Forces and potentials from energy bounds for ¹Σ⁺ and ³Σ⁺ in two electrons on charges 5/2 and 3/2 at R = 1.25 bohr

Two electrons move in the continuum around fixed point charges: X(1) and X(2) are a distance R apart, where R = 1.25. In atomic units Ĥ = h₁ + h₂ + 1/r₁₂, with h = −∇²/2 − (5/2)/r_X(1) − (3/2)/r_X(2). Energies omit the Coulomb energy among the centres, (15/4)/1.25 = 3. The point group is C∞v, of whose rotations about the z axis only multiples of 45° are used to sort the states. In each of the sectors ¹Σ⁺ (totally symmetric) and ³Σ⁺, the levels are E₀ ≤ E₁ ≤ …, with each multiplet counted once. What does an enclosure of E₀ prove about the exact state?

Bounds are rounded outwards (lower ones and ρ down, upper ones up), and the factor 2λ + 2c − s is rounded up. Relative widths come from the printed numbers.

Certified lower bounds on the levels of h include −4.395 (1σ), −2.561 (2σ), −1.414 (3σ) and −0.993 (4σ). Their sums bound the levels of Ĥ, as the repulsion is positive. Bazley's projection, 1/r₁₂ ≥ (Q r₁₂ Q)⁻¹ with Q spanned by the pairs of 37 orbitals, restores part of it:

sector | some low configurations without repulsion | Bazley's E₀ ≥ | Bazley's E₁ ≥
¹Σ⁺ | (1σ)² −8.790, 1σ 2σ −6.956, 1σ 3σ −5.809 | −7.521 | −6.025
³Σ⁺ | 1σ 2σ −6.956, 1σ 3σ −5.809, 1σ 4σ −5.388 | −6.261 | −5.307

A normalized ψ of K correlated Gaussians has λ = ⟨Ĥ⟩ and r = (Ĥ − λ)ψ. Even with half its kinetic energy, h is certified to stay above −7.7. So with T the electrons' kinetic energy and any s > 0, Ĥ + c ≥ (T + s)/2 for c = 15.4 + s/2. Given ρ ≤ E₁ and μ ≥ ⟨r|(Ĥ + c)⁻¹|r⟩, the weighted Temple inequality bounds λ − E₀ by ε = μ(ρ + c)/(ρ − λ). Where Bazley's bound on E₀ is closer, ε is the distance to that. The part χ of ψ orthogonal to the exact state lies above ρ and has ⟨χ|Ĥ − E₀|χ⟩ ≤ ε, so ‖χ‖² ≤ b = ε/(ρ − λ) and ⟨χ|T|χ⟩ ≤ τ = 2ε + (2λ + 2c − s)b. By hydrogen's inequality ⟨χ|1/r|χ⟩ ≤ ‖χ‖‖∇χ‖, its 1/r₁₂ is at most √(bτ), and its Σ1/r over both electrons twice that. For an operator A ≥ 0, √⟨A⟩ obeys the triangle inequality, so the exact mean lies between the two values (√⟨ψ|A|ψ⟩ ± √⟨χ|A|χ⟩)², once the larger is divided by 1 − b. Each step is rounded outwards, with μ covering the rounding of λ, and each ± has one more unit in its last digit for the rounding of the root before it.

¹Σ⁺ has ρ = −6.025, s = 5 and c = 17.9. Some smaller bases give:

K | λ | μ | ε | b | τ | √(T in ψ) ± √τ | exact T
32 | −7.4361 | 0.00129 | 0.0109 | 0.00773 | 0.145 | 2.195 ± 0.382 | [3.2, 6.7]
64 | −7.43661 | 0.000121 | 0.00102 | 0.000723 | 0.0136 | 2.195 ± 0.118 | [4.3, 5.4]
128 | −7.4366578 | 6.45×10⁻⁶ | 0.0000543 | 3.85×10⁻⁵ | 0.000722 | 2.1948 ± 0.0270 | [4.69, 4.94]

At K = 256 (22 s), λ = −7.4366599 and μ = 1.20×10⁻⁶. Rounding up, ε = 0.0000101, b = 0.0000101/1.4116599 = 7.16×10⁻⁶, τ = 2·0.0000101 + 15.93·7.16×10⁻⁶ = 0.000135 and √(bτ) = 3.11×10⁻⁵.

A | mean in ψ | its root ± √(bound in χ) | exact mean | relative width
T | 4.81702 | 2.1948 ± 0.0118 | [4.76, 4.87] | 2.3%
1/r₁₂ | 1.203919 | 1.09723 ± 0.00559 | [1.191, 1.217] | 2.2%
Σ1/r_X(1) | 4.175157 | 2.04332 ± 0.00790 | [4.142, 4.208] | 1.6%
Σ1/r_X(2) | 2.013139 | 1.41885 ± 0.00790 | [1.990, 2.036] | 2.3%

³Σ⁺ has ρ = −5.307, s = 5 and c = 17.9. Some smaller bases give:

K | λ | μ | ε | b | τ | √(T in ψ) ± √τ | exact T
32 | −6.2491 | 0.00176 | 0.0119 | 0.0127 | 0.257 | 2.265 ± 0.508 | [3.0, 7.8]
64 | −6.24987 | 0.000171 | 0.00229 | 0.00243 | 0.0491 | 2.265 ± 0.223 | [4.1, 6.3]
128 | −6.249941 | 1.46×10⁻⁵ | 0.000195 | 0.000207 | 0.00419 | 2.2651 ± 0.0649 | [4.84, 5.44]

At K = 256 (19 s), λ = −6.2499461 and μ = 2.18×10⁻⁶. Rounding up, ε = 0.0000292, b = 0.0000292/0.9429461 = 3.10×10⁻⁵, τ = 2·0.0000292 + 18.31·3.10×10⁻⁵ = 0.000627 and √(bτ) = 0.000140.

A | mean in ψ | its root ± √(bound in χ) | exact mean | relative width
T | 5.13046 | 2.2651 ± 0.0252 | [5.01, 5.25] | 4.7%
1/r₁₂ | 0.67944 | 0.8243 ± 0.0120 | [0.659, 0.700] | 6.0%
Σ1/r_X(1) | 3.32559 | 1.8236 ± 0.0169 | [3.26, 3.39] | 3.9%
Σ1/r_X(2) | 2.49725 | 1.5803 ± 0.0169 | [2.44, 2.56] | 4.8%

The total energy E is E₀ ∈ [λ − ε, λ] plus the centres' own 3. The virial theorem gives the force on a uniform stretch, −R dE/dR = E + ⟨T⟩:

state | E | E + ⟨T⟩ | dE/dR | the frame tends to
¹Σ⁺ | [−4.4367, −4.4366] | [0.3233, 0.4334] | [−0.347, −0.258] | expand
³Σ⁺ | [−3.2500, −3.2499] | [1.7600, 2.0001] | [−1.61, −1.40] | expand

The exact means are ordered as follows.
T: ¹Σ⁺ < ³Σ⁺
1/r₁₂: ³Σ⁺ < ¹Σ⁺
Σ1/r_X(1): ³Σ⁺ < ¹Σ⁺
Σ1/r_X(2): ¹Σ⁺ < ³Σ⁺